Glauber dynamics of the Ising model with mixed couplings in a field on the ruby lattice 3.4.6.4

Every site of the ruby lattice 3.4.6.4 (each site has 2 hexagon bonds and 2 triangle bonds) has a spin + or −. A configuration's weight has a factor 5/2 per hexagon bond with equal spins, 4/5 per triangle bond with equal spins and 2 per +. At rate 1 each site is redrawn given the rest. Bound the generator's least nonzero decay rate Δ, for all large periodic systems whose sides are multiples of 6 cells.

All bounds and ranges are rounded outwards (lower limits down, upper ones up). The percentage width comes from the printed bounds.

Dobrushin's bound. A one-site difference between two coupled copies heals at rate 1. It spreads to a neighbour no faster than its influence, the total variation by which it changes that neighbour's law. So Δ ≥ 1 − Σ influence. Throughout, outside neighbours are treated as independent, even if shared or adjacent, which only adds cases. A site's law, as one neighbour (the partner) changes, with one row for each value of its odds:
other neighbours | odds +:− without the partner | P(+) if the partner is +, − | influence (decimals rounded up)
hexagon bond:
hexagon +, triangle ++ | 16:5 | 8/9, 32/57 | 56/171
hexagon +, triangle +− | 5:1 | 25/27, 2/3 | 7/27
hexagon +, triangle −− | 125:16 | 625/657, 25/33 | 1400/7227
hexagon −, triangle ++ | 64:125 | 32/57, 128/753 | 0.3915
hexagon −, triangle +− | 4:5 | 2/3, 8/33 | 14/33
hexagon −, triangle −− | 5:4 | 25/33, 1/3 | 14/33
triangle bond:
hexagon ++, triangle + | 10:1 | 8/9, 25/27 | 1/27
hexagon ++, triangle − | 125:8 | 25/27, 625/657 | 50/1971
hexagon +−, triangle + | 8:5 | 32/57, 2/3 | 2/19
hexagon +−, triangle − | 5:2 | 2/3, 25/33 | 1/11
hexagon −−, triangle + | 32:125 | 128/753, 8/33 | 200/2761
hexagon −−, triangle − | 2:5 | 8/33, 1/3 | 1/11
Here 1 − (2·14/33 + 2·2/19) is about −0.059, so it fails.

Pairs. Minus the generator is a sum H of projectors hₓ = 1 − (conditional average over site x), which commute unless adjacent, so H² ≥ H + Σ{h,h′} over bonds. Also {h,h′} ≥ −c(h + h′), with c the two sites' maximal correlation given the rest. The largest distinct values:
bond | their odds without each other | joint weights | c²
hexagon | 4:5, 4:5 | [[16,8], [8,25]] | 336²/(24·33·24·33) = 196/1089
triangle | 8:5, 8:5 | [[64,50], [50,25]] | 900²/(114·75·114·75) = 4/361
So the largest c on each bond equals the largest influence, and this gains nothing on Dobrushin.

The coefficient of h may depend on the other sites, which h leaves alone. An exact check shows {h,h′} + ah + a′h′ ≥ 0 with these a, listed by the site's odds without its partner, for partner +, −:
hexagon bond: 16:5 → 0.407, 0.253; 125:16 → 0.403, 0.115; 64:125 → 0.458, 0.394; 5:1 → 0.402, 0.182; 5:4 → 0.521, 0.342; 4:5 → 0.49, 0.372
triangle bond: 10:1 → 0.036, 0.058; 125:8 → 0.025, 0.041; 32:125 → 0.049, 0.078; 8:5 → 0.088, 0.136; 5:2 → 0.079, 0.125; 2:5 → 0.064, 0.102
Over its bonds, a site's a add up, for example, to 2·0.407 + 2·0.036 = 0.886 amid hexagon ++, triangle ++; 2·0.402 + 0.058 + 0.025 = 0.887 amid hexagon ++, triangle +−; 0.253 + 0.458 + 2·0.088 = 0.887 amid hexagon +−, triangle ++; 0.182 + 0.49 + 0.136 + 0.079 = 0.887 amid hexagon +−, triangle +−; 0.115 + 0.521 + 2·0.125 = 0.886 amid hexagon +−, triangle −−; 2·0.372 + 0.078 + 0.064 = 0.886 amid hexagon −−, triangle +−; 2·0.342 + 2·0.102 = 0.888 amid hexagon −−, triangle −−. The largest possible sum is 0.888, so Δ ≥ 0.112.

Clusters. A semidefinite program shares the products in H² among the bonds and the connected sets of k sites, so that each set's Σb{h,h′} + Σah is ≥ 0 for every boundary. Then Δ ≥ 1 − Σa, summed over the sets that contain a site.
k | shapes | boundary cases | Δ ≥ (each a constant) | Δ ≥ (each a depends on the neighbours) | unknowns in the latter | seconds
2 | 2 | 42 | fails (≈ −0.059) | 0.115 | 24 | 0.03
3 | 3 | 259 | 0.112 | 0.226 | 100 | 0.4
4 | 7 | 1645 | 0.160 | 0.236 | 273 | 22
Without the positive products of non-neighbours, k = 4 gives 0.204.

Upper bound. Δ ≤ ⟨H²⟩/⟨H⟩ for any test function. Take Σεₓuₓ, with u = 1, −1 on +, − and ε having phases in multiples of π/3 whose differences have mean cosine 1 on hexagon bonds and −1/2 on triangle bonds (averaging over the pattern's symmetric images gives every such bond that mean). With dₓ = hₓuₓ, the ratio is 1 + 2Σ_bonds Re(ε*ε′)⟨dd′⟩/Σ_sites |ε|²⟨d²⟩. Each average lies between its extremes over all boundary conditions of a surrounding patch:
patch | ⟨d²⟩ | ⟨dd′⟩ hexagon | ⟨dd′⟩ triangle | Δ ≤
8 sites (0.01 s) | 0.348 to 0.697 | −0.255 to −0.087 | 0.0158 to 0.0543 | 0.728
10 sites (0.02 s) | 0.369 to 0.69 | −0.253 to −0.097 | 0.0182 to 0.0539 | 0.693
14 sites (0.03 s) | 0.425 to 0.654 | −0.249 to −0.114 | 0.0205 to 0.0484 | 0.621
20 sites (0.9 s) | 0.455 to 0.586 | −0.198 to −0.138 | 0.0229 to 0.0441 | 0.490
Per cell, the last is 1 + (−12·0.138 − 6·0.0229)/(6·0.586). So 0.236 ≤ Δ ≤ 0.490, a width of 52% of the upper bound.